Sturmian bounds for H₁₀⁹⁺ as a pentagon with spokes

Nuclei 1–5 (charge 1) are at height z = 0, 0.85 from the z axis, at azimuths 0°, 72°, …, 288°; nuclei 6–10 (charge 1) are at height z = 0, 1.65 from the z axis, at azimuths 0°, 72°, …, 288°. They are held fixed. An electron in ℝ³, at distances r₁, …, r₁₀ from them, has H = −½Δ − 1/r₁ − … − 1/r₁₀ in atomic units. We enclose its ground energy E.

Bounds are rounded outwards (lower ones down, upper ones up), and the ratios Mv/v up for E's lower bound and down for its upper one. Gaps and percentages of −E come from the printed bounds.

The point group D₅h makes the sites within {1–5} and {6–10} equivalent. The table gives the distances Rᵢⱼ, the potential of the other charges Zⱼ, and ⟨H⟩ (rounded up) in each nucleus's own 1s orbital. Distances, overlaps and matrices are shown rounded, but used unrounded.
site | to 1–5 | to 6–10 | Σ Zⱼ/Rᵢⱼ | 1s energy
1 | 0.999 (×2), 1.62 (×2) | 0.8, 1.61 (×2), 2.39 (×2) | 6.57 | −5.79
6 | 0.8, 1.61 (×2), 2.39 (×2) | 1.94 (×2), 3.14 (×2) | 5.00 | −4.82
Site 1 gives E ≤ −5.79, and merging all 10 units of charge gives E ≥ −50.

In the inner product of −½Δ + k²/2, k/rᵢ = Σₙ Pᵢₙ/n, where Pᵢₙ projects on the n² Sturmians of shell n about site i (hydrogen orbitals, all with exponent k). So H ≥ −k²/2 exactly when K = Σ ZᵢPᵢₙ/n is at most k (Birman–Schwinger). Past shell N, replacing 1/n by 1/(N+1) raises K and gives a lower bound on E, while replacing it by 0 gives an upper bound. As Σₙ Pᵢₙ = 1, either leaves a finite matrix.

For N = 1, K ≤ 5 + ½Σ ZᵢPᵢ₁, and that sum's nonzero eigenvalues are those of Mᵢⱼ = S(Rᵢⱼ)Zⱼ, with the overlap S(R) = (1+kR)e^(−kR). For a positive v, the top one lies between the least and greatest (Mv)ᵢ/vᵢ (Collatz–Wielandt). At k = 5.6, S(0.8) = 0.062, S(0.999) = 0.024, S(1.61) = 0.0012, S(1.62) = 0.0012 and the rest are under 0.0005. Here are M, with its columns summed over equivalent sites, and a v:
M | 1–5 | 6–10 | v | Mv/v
1 | 1.051 | 0.065 | 1 | 1.116
6 | 0.065 | 1.000 | 1 | 1.066
So K ≤ 5 + 1.116/2 ≤ 5.6, and E ≥ −15.68.
For the upper bound, K ≥ Σ ZᵢPᵢ₁. At k = 2.3, S(0.8) = 0.451, S(0.999) = 0.331, S(1.61) = 0.117, S(1.62) = 0.115, S(1.94) = 0.063, S(2.39) = 0.027 and S(3.14) = 0.0060. Here are M, with its columns summed over equivalent sites, and a v:
M | 1–5 | 6–10 | v | Mv/v
1 | 1.892 | 0.738 | 5 | 2.334
6 | 0.738 | 1.138 | 3 | 2.368
So K reaches 2.334 ≥ 2.3, and E ≤ −2.645.

For N = 2, K ≤ 10/3 + Σ Zᵢ(2Pᵢ₁/3 + Pᵢ₂/6). The ground state is positive, hence symmetric, which leaves 6 functions: the 1s, the 2s and the 2p that points away from the centroid, each summed over equivalent sites and divided by the root of their number. With w = kR, overlaps along a bond are e^(−w) times −2w²/3 (1s, 2s), 1+w−2w²/3+w³/3 (2s, 2s), 2w(1+w)/3 (1s, facing 2p), w(1+w−w²)/3 (2s, facing 2p), 1+w−w³/3 (parallel 2pσ) and 1+w+w²/3 (2pπ). At k = 4.3, let G be the Gram matrix, and d be 4.3 − 10/3 divided by 2Zᵢ/3 or Zᵢ/6. Then G ≤ diag(d) proves K ≤ k.
G | 1s on 1–5 | 2s on 1–5 | 2p on 1–5 | 1s on 6–10 | 2s on 6–10 | 2p on 6–10 | d
1s on 1–5 | 1.159 | −0.397 | −0.310 | 0.159 | −0.322 | −0.395 | 1.45
2s on 1–5 | −0.397 | 1.697 | 0.472 | −0.322 | 0.518 | 0.452 | 5.8
2p on 1–5 | −0.310 | 0.472 | 1.587 | 0.306 | −0.213 | −0.210 | 5.8
1s on 6–10 | 0.159 | −0.322 | 0.306 | 1.004 | −0.022 | −0.015 | 1.45
2s on 6–10 | −0.322 | 0.518 | −0.213 | −0.022 | 1.077 | 0.049 | 5.8
2p on 6–10 | −0.395 | 0.452 | −0.210 | −0.015 | 0.049 | 1.043 | 5.8
diag(d) − G has the positive pivots 0.291, 3.56, 3.66, 0.277, 3.65 and 2.92, so E ≥ −9.245.

More shells, with k tuned, give these bounds in interval arithmetic. Only functions invariant under D₅h are needed, as the ground state is positive.
N | functions | tail 10/(N+1) | lower | upper | gap/(−E) | time
1 | 2 | 5 | −15.4 | −2.6 | 178% | 20 ms
2 | 6 | 10/3 | −9.13 | −4.25 | 68% | 10 ms
3 | 14 | 5/2 | −7.67 | −5.60 | 29% | 10 ms
4 | 26 | 2 | −7.33 | −6.50 | 12% | 10 ms
6 | 68 | 10/7 | −7.22 | −7.11 | 1.5% | 20 ms
8 | 140 | 10/9 | −7.201 | −7.174 | 0.38% | 40 ms
12 | 406 | 10/13 | −7.1953 | −7.1886 | 0.093% | 0.2 s
16 | 888 | 10/17 | −7.1940 | −7.1911 | 0.040% | 1.1 s
20 | 1650 | 10/21 | −7.1935 | −7.1919 | 0.022% | 5.8 s
From N = 12 to 20 the gap falls like N^−2.8. The upper bound passes site 1's −5.79 by N = 4. An uncertified Ritz calculation in 466 Gaussians gives −7.1928.

A cut only misprices the weight beyond it. Here, uncertified, are the N = 20 trial state's weights ⟨Pᵢₙ⟩ in percent, the Gaussians' ⟨1/rᵢ⟩ = −∂E/∂Zᵢ, and the same derivative of the N = 2 lower bound.
site | n=1 | 2 | 3 | 4 | 5 | 6 | n>6 | ⟨1/rᵢ⟩ | at N=2
1 | 17.6 | 29.9 | 29.7 | 16.2 | 4.5 | 1.0 | 1.1 | 1.07 | 1.65
6 | 2.1 | 9.4 | 22.5 | 29.0 | 21.4 | 9.7 | 5.9 | 0.634 | 1.31
So ⟨−½Δ⟩ ≈ −7.193 + 5×1.07 + 5×0.634 ≈ 1.3. Cutting only some sites from 16 shells to 2 drops the lower bound from −7.194 to −8.320 for {6–10} (16% of −E) and −7.541 for {1–5} (4.8%).

Taking one nucleus away, with the others fixed, releases its repulsion less the rise in E:
removed | N | new E | repulsion lost | net energy released
1 | 10 | [−6.299, −6.286] | [6.5707, 6.5708] | [5.663, 5.678]
6 | 10 | [−6.615, −6.604] | [5.0005, 5.0006] | [4.411, 4.424]
Losing nucleus 1 provably releases most among these.